Lowest level of a dodecomino with repulsive walls

· A B · ·
· C D · ·
E F G H I
J K L · ·

In the union of these 12 unit squares, a particle has the energy ∫|∇ψ|² + ∮αψ², so that ∂ψ/∂n + αψ = 0 on the boundary. Here α = 5 on every wall. Bound the lowest eigenvalue λ, in the continuum. Where is the coarse lower bound's slack?

Bounds are rounded outwards (lower ones down, upper ones up). Gaps come from the printed bounds.

A constant ψ gives λ ≤ (5×18)/12 = 15/2. Along a straight run of squares, the energy per unit probability is at least the lowest level of an interval with the same length and end coefficients.

direction | runs | length | α at the ends | level ≥
along x | AB, CD | 2 | 5, 5 | 1.726
along x | EFGHI | 5 | 5, 5 | 0.338
along x | JKL | 3 | 5, 5 | 0.856
along y | ACFK, BDGL | 4 | 5, 5 | 0.510
along y | EJ | 2 | 5, 5 | 1.726
along y | H, I | 1 | 5, 5 | 5.218

No square's two runs are cheaper than F's, so slicing gives λ ≥ 0.848.

From above, try a piecewise bilinear ψ with these corner values:

 ·  1  2  1  ·  ·
 ·  3 12  3  ·  ·
 0  7 20  5  0  0
 3 16 18  5  0  0
 1  4  4  1  ·  ·

Summed over A to L, ∫|∇ψ|² = (430 + 430 + 958 + 1050 + 852 + 532 + 1186 + 150 + 0 + 778 + 1024 + 970)/6 = 4180/3 and ∫ψ² = (928 + 928 + 4444 + 4116 + 1938 + 8608 + 5776 + 300 + 0 + 1660 + 4480 + 2224)/36 = 17701/18. The integral of ψ² is 410/3 where α = 5. So λ ≤ 37380/17701 ≤ 2.112.

Hersch's method gives each shared edge its own number p, and adds p∫ψ² over that edge to the energy on one side and −p∫ψ² on the other, which changes nothing in total. Each square then separates into intervals with these Robin coefficients at their ends (α at walls), and λ is at least the lowest square's level. The table gives each interval's two coefficients and its ground state, with rounded constants and coordinates measured within the square, and adds up the exact levels, each rounded down.

square | x ends: ground state | y ends: ground state | level ≥
A | (5, 0): cos(1.31(1−x)) | (−0.82, 5): sin(0.183(1−y) + 0.037) | 1.726 + 0.033 = 1.759
B | (0, 5): cos(1.31x) | (−0.82, 5): sin(0.183(1−y) + 0.037) | 1.726 + 0.033 = 1.759
C | (5, 0.06): sin(1.35x + 0.26) | (−0.49, 0.82): sinh(0.254(1−y) + 0.32) | 1.825 − 0.065 = 1.760
D | (−0.06, 5): sin(1.27(1−x) + 0.25) | (−0.36, 0.82): sin(0.378(1−y) + 0.43) | 1.623 + 0.142 = 1.765
E | (5, −1.01): sinh(0.680x + 0.14) | (0.32, 5): sin(1.49(1−y) + 0.29) | −0.463 + 2.226 = 1.763
F | (1.01, 0.17): cos(0.975x − 0.80) | (0.38, 0.49): cos(0.899y − 0.40) | 0.951 + 0.808 = 1.759
G | (−0.17, 1.86): sin(0.927(1−x) + 0.46) | (0.64, 0.36): cos(0.953y − 0.59) | 0.859 + 0.907 = 1.766
H | (−1.86, 1.9): sinh(1.86(1−x) + 2.3) | (5, 5): sin(2.28y + 0.43) | −3.456 + 5.218 = 1.762
I | (−1.9, 5): sinh(1.86(1−x) + 0.39) | (5, 5): sin(2.28y + 0.43) | −3.453 + 5.218 = 1.765
J | (5, −0.57): sin(0.788x + 0.16) | (5, −0.32): sin(1.07y + 0.21) | 0.621 + 1.143 = 1.764
K | (0.57, 0.24): cos(0.859x − 0.59) | (5, −0.38): sin(1.01y + 0.20) | 0.737 + 1.023 = 1.760
L | (−0.24, 5): sin(1.14(1−x) + 0.22) | (5, −0.64): sin(0.681y + 0.14) | 1.297 + 0.463 = 1.760

Hence λ ≥ 1.759, set by A, B and F. Subdividing tightens this. Each row below uses the optimal p on its grid for the lower bound, and Rayleigh–Ritz with piecewise biquadratic functions for the upper one. Graded parts grow as 1:3:5:… from both ends.

parts per side | numbers p | functions | lower | upper | gap/upper | time
1 | 15 | 67 | 1.762 | 1.812 | 2.8% | 9 ms
2 equal | 78 | 229 | 1.783 | 1.806 | 1.3% | 20 ms
4 graded | 348 | 841 | 1.7976 | 1.8035 | 0.33% | 40 ms
8 graded | 1464 | 3217 | 1.8016 | 1.8033 | 0.094% | 0.1 s
16 graded | 6000 | 12577 | 1.80284 | 1.80325 | 0.023% | 0.7 s

With undivided squares, the best p makes all 12 levels equal, and their Lagrange multipliers act as probabilities. On the best trial state the 12 inequalities have a total slack of 1.80325 − 1.762 ≈ 0.041. The shares, uncertified, are:

square | multiplier | trial probability | slack
F | 25.0% | 25.1% | 40.8%
G | 18.4% | 18.7% | 18.4%
C | 12.3% | 12.2% | 10.5%
K | 11.3% | 11.5% | 1.3%
D | 11.6% | 11.3% | 3.0%
L | 6.0% | 6.4% | 3.7%
E | 5.2% | 5.0% | 15.2%
J | 3.8% | 3.6% | 0.7%
A, B (each) | 2.4% | 2.4% | <0.1%
H | 1.6% | 1.4% | 6.4%
I | <0.1% | <0.1% | <0.1%